Glauber dynamics of the Ising model with mixed couplings in a field on the star lattice 3.12.12

Every site of the star lattice 3.12.12 (each site has 2 triangle bonds and 1 linking bond) has a spin + or −. A configuration's weight has a factor 9/10 per triangle bond with equal spins, 6 per linking bond with equal spins and 3 per +. At rate 1 each site is redrawn given the rest. Bound the generator's least nonzero decay rate Δ, for all large periodic systems whose sides are multiples of 6 cells.

All bounds and ranges are rounded outwards (lower limits down, upper ones up). The percentage width comes from the printed bounds.

Dobrushin's bound. A one-site difference between two coupled copies heals at rate 1. It spreads to a neighbour no faster than its influence, the total variation by which it changes that neighbour's law. So Δ ≥ 1 − Σ influence. Throughout, outside neighbours are treated as independent, even if shared or adjacent, which only adds cases. A site's law, as one neighbour (the partner) changes, with one row for each value of its odds:
other neighbours | odds +:− without the partner | P(+) if the partner is +, − | influence (decimals rounded up)
triangle bond:
triangle +, linking + | 81:5 | 729/779, 18/19 | 9/779
triangle +, linking − | 9:20 | 81/281, 1/3 | 38/843
triangle −, linking + | 20:1 | 18/19, 200/209 | 2/209
triangle −, linking − | 5:9 | 1/3, 50/131 | 19/393
linking bond:
triangle ++ | 243:100 | 729/779, 81/281 | 0.6476
triangle +− | 3:1 | 18/19, 1/3 | 35/57
triangle −− | 100:27 | 200/209, 50/131 | 0.5753
With the largest influences rounded up, 1 − (2·19/393 + 1·0.6476) gives Δ ≥ 0.255.

Pairs. Minus the generator is a sum H of projectors hₓ = 1 − (conditional average over site x), which commute unless adjacent, so H² ≥ H + Σ{h,h′} over bonds. Also {h,h′} ≥ −c(h + h′), with c the two sites' maximal correlation given the rest. The largest distinct values:
bond | their odds without each other | joint weights | c²
triangle | 5:9, 5:9 | [[25,50], [50,81]] | 475²/(75·131·75·131) = 361/154449
linking | 243:100, 243:100 | [[59049,4050], [4050,10000]] | 0.4193
So the largest c on each bond equals the largest influence, and this gains nothing on Dobrushin.

The coefficient of h may depend on the other sites, which h leaves alone. An exact check shows {h,h′} + ah + a′h′ ≥ 0 with these a, listed by the site's odds without its partner, for partner +, −:
linking bond: 243:100 → 0.66, 0.65; 3:1 → 0.63, 0.6; 100:27 → 0.61, 0.54
triangle bond: 81:5 → 0.02, 0.04; 9:20 → 0.02, 0.06; 20:1 → 0.01, 0.04; 5:9 → 0.02, 0.07
Over its bonds, a site's a add up to 0.66 + 2·0.02 = 0.7 amid triangle ++, linking +; 0.65 + 2·0.02 = 0.69 amid triangle ++, linking −; 0.63 + 0.04 + 0.01 = 0.68 amid triangle +−, linking +; 0.6 + 0.06 + 0.02 = 0.68 amid triangle +−, linking −; 0.61 + 2·0.04 = 0.69 amid triangle −−, linking +; 0.54 + 2·0.07 = 0.68 amid triangle −−, linking −. The largest possible sum is 0.7, so Δ ≥ 0.3.

Clusters. A semidefinite program shares the products in H² among the bonds and the connected sets of k sites, so that each set's Σb{h,h′} + Σah is ≥ 0 for every boundary. Then Δ ≥ 1 − Σa, summed over the sets that contain a site.
k | shapes | boundary cases | Δ ≥ (each a constant) | Δ ≥ (each a depends on the neighbours) | unknowns in the latter | seconds
2 | 2 | 16 | 0.255 | 0.327 | 14 | 0.02
3 | 2 | 44 | 0.311 | 0.339 | 46 | 0.06
4 | 3 | 82 | 0.331 | 0.3410 | 76 | 0.5
5 | 3 | 148 | 0.334 | 0.3428 | 125 | 6
Without the positive products of non-neighbours, k = 5 gives 0.3418.

Upper bound. Δ ≤ ⟨H²⟩/⟨H⟩ for any test function. Take Σεₓuₓ, with u = 1, −1 on +, − and ε having phases in multiples of π/3 whose differences have mean cosine −1/2 on triangle bonds and 1 on linking bonds (averaging over the pattern's symmetric images gives every such bond that mean). With dₓ = hₓuₓ, the ratio is 1 + 2Σ_bonds Re(ε*ε′)⟨dd′⟩/Σ_sites |ε|²⟨d²⟩. Each average lies between its extremes over all boundary conditions of a surrounding patch:
patch | ⟨d²⟩ | ⟨dd′⟩ triangle | ⟨dd′⟩ linking | Δ ≤
6 sites (0.01 s) | 0.301 to 0.337 | 0.00459 to 0.00571 | −0.219 to −0.166 | 0.494
10 sites (0.01 s) | 0.311 to 0.335 | 0.00491 to 0.00563 | −0.212 to −0.208 | 0.365
14 sites (0.02 s) | 0.328 to 0.331 | 0.00518 to 0.00558 | −0.212 to −0.209 | 0.353
20 sites (0.4 s) | 0.3286 to 0.3297 | 0.00546 to 0.00551 | −0.211 to −0.209 | 0.3496
Per cell, the last is 1 + (−6·0.00546 − 6·0.209)/(6·0.3297). So 0.3428 ≤ Δ ≤ 0.3496, a width of 1.9% of the upper bound.